Exactly solvable pieces for the mixed-spin (1, 5/2) Heisenberg model on a bond-depleted square lattice, J = (1, 1/2, 1/4, 3/4)

Spins 1 (A, B and D sites) and 5/2 (C sites) sit on an infinite square lattice with 1/4 of its bonds removed. Its 2D cell has six sites (A, B1, B2, C1, C2, D), and D(1,0) is D shifted by (1,0) cells. Each cell's nine bonds form four symmetry classes:
class 1, J₁ = 1: A–D, A–D(1,0) (making chains)
class 2, J₂ = 1/2: B1–C1, B1–C1(1,0), B2–C2, B2–C2(1,0) (making chains)
class 3, J₃ = 1/4: A–B1, A–B2 (making three-site paths)
class 4, J₄ = 3/4: C1–C2(0,−1) (making dimers)
H = Σ J Sᵢ·Sⱼ counts each bond once, with ħ = 1. Bound the ground-state energy per site, e.

Decimal bounds are rounded outwards (lower ones down, upper ones up). Gaps and percentages come from the printed numbers.

Let cₖ be the mean of ⟨S·S⟩ over class k. The classes have 1/3, 2/3, 1/3 and 1/6 bonds per site, so e = (1/3)c₁ + (1/3)c₂ + (1/12)c₃ + (1/8)c₄. An operator inequality on a small piece, averaged over its symmetry copies, constrains c₁, c₂, c₃ and c₄ in any state. Minimizing e under such constraints gives a lower bound. A piece's sites are numbered as listed, and a sum of spins shares its letter with its quantum number.

Single bonds allow −2 ≤ c₁, c₃ ≤ 1 for spins 1 and 1, −7/2 ≤ c₂ ≤ 5/2 for spins 1 and 5/2 and −35/4 ≤ c₄ ≤ 25/4 for spins 5/2 and 5/2, so e ≥ −99/32, with the optimum c = (−2, −7/2, −2, −35/4).

Stars.
(a) On the two-arm star {A, D, D(1,0)}, K = S₂+S₃ and T = S₁+K give S₁·K = (1/2)T(T+1) − (1/2)K(K+1) − 1, with minimum −3 at (K, T) = (2, 1) (next −2 at (1, 0), then −1 at (1, 1) and (2, 2)). Its two bonds of class 1 give 2c₁ ≥ −3, which the last optimum's −4 violates.
(b) On the two-arm star {B1, C1, C1(1,0)}, K = S₂+S₃ and T = S₁+K give S₁·K = (1/2)T(T+1) − (1/2)K(K+1) − 1, with minimum −6 at (K, T) = (5, 4) (next −5 at (4, 3), then −4 at (3, 2)). Its two bonds of class 2 give 2c₂ ≥ −6, which the last optimum's −7 violates.
(c) On the three-arm star {A, B1, D, D(1,0)}, K = S₂+S₃+S₄ and T = S₁+K give S₁·K = (1/2)T(T+1) − (1/2)K(K+1) − 1, with minimum −4 at (K, T) = (3, 2) (next −3 at (2, 1), then −2 at (1, 0)). Its bonds 1–3, 1–4 (class 1) and 1–2 (class 3) give 2c₁ + c₃ ≥ −4, which the last optimum's −6 violates.
(d) On the three-arm star {C1, B1, B1(−1,0), C2(0,−1)}, K = S₂+S₃+S₄ and T = S₁+K give S₁·K = (1/2)T(T+1) − (1/2)K(K+1) − 35/8, with minimum −55/4 at (K, T) = (9/2, 2) (next −45/4 at (7/2, 1), then −43/4 at (9/2, 3)). Its bonds 1–2, 1–3 (class 2) and 1–4 (class 4) give 2c₂ + c₄ ≥ −55/4, which the last optimum's −63/4 violates.
By (a), (b), (c) and (d), e = (1/12)(2c₁) + (1/24)(2c₂) + (1/12)(2c₁ + c₃) + (1/8)(2c₂ + c₄) ≥ −1/4 − 1/4 − 1/3 − 55/32 = −245/96, now at c = (−3/2, −3, −1, −31/4).

Trial states give upper bounds.
Put B1, B2 and D down and A, C1 and C2 up, reversing with each step along the second axis. Then 2 of 2, 4 of 4, 2 of 2 and 1 of 1 bonds are antiparallel, so c = (−1, −5/2, −1, −25/4) and e ≤ −65/32 = −2.03125.
On each antiparallel bond of class 1, 2 or 4, with i up and j down, now apply exp(−2iθ SˣᵢSʸⱼ), and write s = sin θ, u = cos θ. These gates commute, and a partner of spin S shortens a site's mean spin by u^(2S). Summing 2S over a site's partners gives m = 4 (A, D), 10 (B1, B2) and 9 (C1, C2). With g = uᵐ⁻¹, a gated bond's ⟨S·S⟩ is multiplied by gᵢgⱼ + s(gᵢ + gⱼ), and any other's by u^(2S) for each partner that its ends don't share:
  c₁ = −u⁶ − 2su³
  c₂ = −(5/2)u¹⁷ − (5/2)su⁸ − (5/2)su⁹
  c₃ = −u¹⁴
  c₄ = −(25/4)u¹⁶ − (25/2)su⁸
At s = 0.12, c ≈ (−1.1923, −2.7742, −0.9035, −6.9807) and e ≤ −2.2700.

Each row keeps the pieces above it, except in the last column. Gaps run from the exact fractions above to the −2.2700 of the gated state, relative to its magnitude.
pieces added | inequalities kept for these pieces (the strongest for each left side) | e ≥ | gap | e ≥ from these and single bonds
single bonds | 8 | −3.0938 | 36% | −3.0938
stars | 10 | −2.5521 | 12% | −2.5521
Of the inequalities kept in all rows together, six aren't printed above, as no bound in the table needs them.

So −2.5521 ≤ e ≤ −2.2700. The gated state leaves slack 0.6154 in (a), 0.4516 in (b), 0.7119 in (c) and 1.2209 in (d). Multiplied by 1/12, 1/24, 1/12 and 1/8, that is 18%, 7%, 21% and 54% of the gap of 0.2821. With e ≤ −2.2700, the inequalities above force −1.500 ≤ c₁ ≤ −0.403; −3.000 ≤ c₂ ≤ −1.778; c₄ ≤ −5.493.

Varying J₃ alone also uses:
  c₁ + 2c₃ ≥ −4, from equal weights on the three-arm star {A, B1, B2, D}
  2c₂ + c₃ ≥ −7, from equal weights on the three-arm star {B1, A, C1, C1(1,0)}
  2c₁ + 2c₃ ≥ −5, from equal weights on the four-arm star {A, B1, B2, D, D(1,0)}
The bound is then a broken line:
J₃ | optimal c | e ≥
0 to 9/8 | (−3/2, −3, −1, −31/4) | −79/32 − (1/3)J₃
9/8 to 2 | (−1, −11/4, −3/2, −33/4) | −73/32 − (1/2)J₃